The order of the low levels of ON¹³⁺ at R = 0.4 bohr

Two electrons move in the continuum around fixed nuclei: O and N are a distance R apart, where R = 0.4. In atomic units Ĥ = h₁ + h₂ + 1/r₁₂, with h = −∇²/2 − 8/r_O − 7/r_N. Energies omit the nuclear repulsion, 56/0.4 = 140. The point group is C∞v, of whose rotations about the z axis only multiples of 45° are used to sort the states. Levels are numbered 1¹Σ⁺, 2¹Σ⁺, … in each sector. How much of their order can be proved?

Bounds are rounded outwards (lower ones down, upper ones up). Gaps come from the printed numbers.

The states of h below −8.7 are counted by the eigenvalues above 1 of its Birman–Schwinger kernel. Expanding that in 1300 Sturmians, with a bound on the rest, shows that eigenvalue number 15 is at most 0.957, so there are only 14: 6×σ + 3×π + δ. Gaussian orbitals |i⟩ approximate those, and 3×σ + 2×π more allow for correlation. Bounds on their residuals prove h ≥ Σ eᵢ|i⟩⟨i| − 8.7(1 − P), where P projects on all 21. These are the main ones used below, with their radius about the centre of charge, their mean inverse distance from each kind of centre (which shows where they sit) and their e:

orbital | √⟨r²⟩ | ⟨1/r_O⟩ | ⟨1/r_N⟩ | e
1σ | 0.255 | 6.62 | 3.97 | −51.928
2σ | 0.316 | 4.39 | 6.12 | −39.004
1π | 0.478 | 2.52 | 2.40 | −21.769
3σ | 0.671 | 2.17 | 1.83 | −18.025
5σ | 0.81 | 1.72 | 1.92 | −14.193

Without repulsion a configuration has its bare energy, the sum of its e. A state with an electron outside P is only known to lie above −51.928 − 8.7 = −60.628, a ceiling on every bound from these orbitals. Bazley's projection restores part of the repulsion: by Cauchy–Schwarz, 1/r₁₂ is at least the operator that is (Q r₁₂ Q)⁻¹ on a set Q of configurations and 0 elsewhere, so that replacement lowers every level. Here Q holds all 441 products, and the true Ĥ in the same space gives upper bounds (12 s). Each gap is relative to the level's distance below the one-electron ion at −51.925.

level | leading configuration (uncertified) | its bare energy | lower | upper | gap
1¹Σ⁺ | (1σ)² 99% | −51.928 − 51.928 = −103.856 | −100.022 | −99.710 | 0.65%
1³Σ⁺ | 1σ 2σ over 99% | −51.928 − 39.004 = −90.932 | −88.561 | −88.509 | 0.14%
2¹Σ⁺ | 1σ 2σ 99% | −51.928 − 39.004 = −90.932 | −86.859 | −86.378 | 1.4%
3¹Σ⁺ | (2σ)² 99% | −39.004 − 39.004 = −78.008 | −74.629 | −74.239 | 1.7%
1³Π | 1σ 1π over 99% | −51.928 − 21.769 = −73.697 | −71.562 | −71.496 | 0.34%
1¹Π | 1σ 1π 99% | −51.928 − 21.769 = −73.697 | −71.244 | −71.062 | 0.95%
2³Σ⁺ | 1σ 3σ over 99% | −51.928 − 18.025 = −69.953 | −68.261 | −68.228 | 0.20%
4¹Σ⁺ | 1σ 3σ 99% | −51.928 − 18.025 = −69.953 | −68.042 | −67.927 | 0.72%
3³Σ⁺ | 1σ 5σ 92% | −51.928 − 14.193 = −66.121 | −64.728 | −64.664 | 0.50%

The same calculation puts every other level at −64.606 or above, so exactly 4·1 + 1·2 + 3·3 + 1·6 = 21 states lie lower, counting each level's spin and spatial degeneracy. The proved order is 1¹Σ⁺ < 1³Σ⁺ < 2¹Σ⁺ < 3¹Σ⁺ < 1³Π < 1¹Π < 2³Σ⁺ < 4¹Σ⁺ < 3³Σ⁺.

Separate Temple–Lehmann bounds with correlated Gaussians narrow 1¹Σ⁺ to [−99.720348, −99.720189], 1³Σ⁺ to [−88.511698, −88.511581] and 1³Π to [−71.50300, −71.50125].

Where one configuration makes up at least half of both a triplet and a singlet of the same symmetry, the best of these enclosures test Hund's rule. The means are those of the pure configuration in each spin:

configuration | levels | ⟨r₁₂⟩ | ⟨1/r₁₂⟩ | singlet − triplet | lower level
1σ 2σ | 1³Σ⁺, 2¹Σ⁺ | 0.464, 0.302 | 2.43, 4.63 | [1.652581, 2.133698] | triplet
1σ 1π | 1³Π, 1¹Π | 0.526, 0.475 | 2.23, 2.72 | [0.25725, 0.44100] | triplet
1σ 3σ | 2³Σ⁺, 4¹Σ⁺ | 0.666, 0.653 | 1.75, 2.09 | [0.186, 0.334] | triplet